H at 10 bohr from a hard wall, in a magnetic field of 0.5, m = −1: bounding the mean inverse radius from both sides by a moment bootstrap

An electron moves at distance r from a nucleus of charge 1 fixed at the origin. A magnetic field of strength 0.5 is parallel to z. In the symmetric gauge, and with spin left out, it adds 0.5²/8 times the squared distance from the axis, and 0.5/2 times the angular momentum about it. A hard wall confines it to z ≥ −10. E is the lowest level with angular momentum −1 about the z axis. In atomic units
  H = −∇²/2 + V, with V = −1/r + (r² − z²)/32 − 1/4.
Take it as known from a trial state that E ≤ −0.099474. The trial state's other means are not bounds, however. The task is to bound the mean inverse radius in the exact state, without a basis set.

The configurations are |z| ≤ r with z ≥ −10. The lowest state is unique and has no nodes beyond those that its symmetry forces, so it is χ times a function of r and z, where χ = x − iy. As ∇²χ = 0, ∇²(χf) = χΔf, where Δf = ∇²f + 2∇χ·∇f/χ. Then
  |∇r|² = 1, |∇z|² = 1, ∇r·∇z = z/r, Δr = 4/r, Δz = 0.
The quantity to bound is the mean of O = 1/r. In the trial state, which comes from a large variational calculation, this mean is about 0.43 (computed).

Let ψ be the lowest state, ⟨X⟩ the mean of X with weight |ψ|², and g = ∇ ln(ψ/χ). For any function f, ⟨f(H − E)⟩ = 0, which after integrating by parts reads
  ⟨f|g|²/2 + f(V − E) − Δf/4⟩ = 0.
For any vector field Y, integrating by parts gives
  ⟨Y·g + div Y/2⟩ = 0,
where div includes the weight |χ|², so that div(h∇v) = ∇h·∇v + hΔv. Here Y and ∇f must stay bounded near the charges, have no jumps, and grow at most like a power, so that no boundary term is left. The bootstrap keeps a few of these identities, forgets that they come from a wave function, and allows any probability distribution of the configuration and of g that satisfies them. The bound is the most extreme mean of any allowed distribution. An identity that this distribution already satisfies can't improve it alone. One that it violates may not either, if other distributions tie with it. To prove a bound, add the identities with multipliers, so that f and Y become sums. Completing the square in g gives
  ⟨f(V − E) − Δf/4 + div Y/2 − |Y|²/(2f)⟩ ≤ 0, provided that f ≥ 0.
As f ≥ 0, this stays true with E raised to −0.099474. Call the function in these brackets U. Then if O + U ≥ C everywhere, ⟨O⟩ ≥ C, and if O − U ≤ C everywhere, ⟨O⟩ ≤ C. “Proved” means that this was verified rigorously for all configurations by Bernstein subdivision. Proved bounds are rounded outwards. Limits are for ε → 0⁺, and a vanishing probability can still add to a mean that is large there. The distributions are rounded, so they meet even the kept identities only to within about 3% of their terms.

Each round scans a list of 26 simple identities for single additions, taking each f with its matching Y. It also looks for groups, by adding all the identities up to some degree and, if they gain, dropping the least useful in turn. It sets aside additions that gain too little, are numerically doubtful, or would bring more than 6 new identities or 14 in all. Of the rest it keeps the one with the largest estimate of ln(old gap/new gap)/(n + 1), even if another has a better bound. Here n is the number of identities added, and the gap is to the trial state's mean of O. Any other additions shown are picked afterwards, and only if their bounds are worse and don't nearly tie.

First the lower bound. Start with (1) and (2):
  (1) f = 1: ⟨|g|²⟩/2 − ⟨1/r⟩ + ⟨r² − z²⟩/32 − 1/4 − E = 0.
  (2) Y = ∇r: ⟨∇r·g⟩ + 2⟨1/r⟩ = 0.
These alone give nothing beyond the range of O itself (computed).

Round 1. Some of the candidate identities:
  (3) f = r: ⟨r|g|²⟩/2 − ⟨1/r⟩ − 1 + ⟨r(r² − z²)⟩/32 − ⟨r⟩/4 − E⟨r⟩ = 0.
  (4) Y = r∇r: ⟨r∇r·g⟩ + 5/2 = 0.
  (5) f = z²: ⟨z²|g|²⟩/2 − 1/2 − ⟨z²/r⟩ + ⟨z²(r² − z²)⟩/32 − ⟨z²⟩/4 − E⟨z²⟩ = 0.
  (6) Y = z²∇r: ⟨z²∇r·g⟩ + 3⟨z²/r⟩ = 0.
  (7) Y = z∇z: ⟨z∇z·g⟩ + 1/2 = 0.
  (8) Y = ∇z: ⟨∇z·g⟩ = 0.
Adding identities to those kept so far would give (computed):
  (5) and (6): ⟨O⟩ ≥ 0.01
  (3), (4) and (7): ⟨O⟩ ≥ 0.35
  (8): no gain (meaning under about 1% of what is left to gain)
Keep (3), (4) and (7). Leaving one of them out would give, for example (computed):
  (3) and (4) alone: no gain
  (3) and (7) alone: no gain
With f = 1 and Y = 0.25r∇r − 0.25z∇z, ⟨O⟩ ≥ 0.349 is proved.
One more round was tried, but did not end in a better proved bound.

Now the upper bound. Start with (1) and (2).
With f = 0.6 and Y = 0.8∇r, ⟨O⟩ ≤ 0.624 is proved.

Round 1. Some of the candidate identities:
  (9) f = z³: ⟨z³|g|²⟩/2 − 3⟨z⟩/2 − ⟨z³/r⟩ + ⟨z³(r² − z²)⟩/32 − ⟨z³⟩/4 − E⟨z³⟩ = 0.
  (10) Y = z³∇r: ⟨z³∇r·g⟩ + 7⟨z³/r⟩/2 = 0.
  (11) f = z: ⟨z|g|²⟩/2 − ⟨z/r⟩ + ⟨z(r² − z²)⟩/32 − ⟨z⟩/4 − E⟨z⟩ = 0.
  (12) Y = z∇r: ⟨z∇r·g⟩ + 5⟨z/r⟩/2 = 0.
Adding identities to those kept so far would give (computed):
  (9) and (10): no gain
  (8): no gain
  (11) and (12): no gain
  (3), (4) and (7): ⟨O⟩ ≤ 0.540
Keep (3), (4) and (7). Leaving one of them out would give, for example (computed):
  (3) and (7) alone: no gain
  (3) and (4) alone: no gain
With f = 1.16 and Y = (1.1 + 0.1r)∇r − 0.1z∇z, ⟨O⟩ ≤ 0.542 is proved.
One more round was tried, but did not end in a better proved bound.

Together, 0.349 ≤ ⟨O⟩ ≤ 0.542.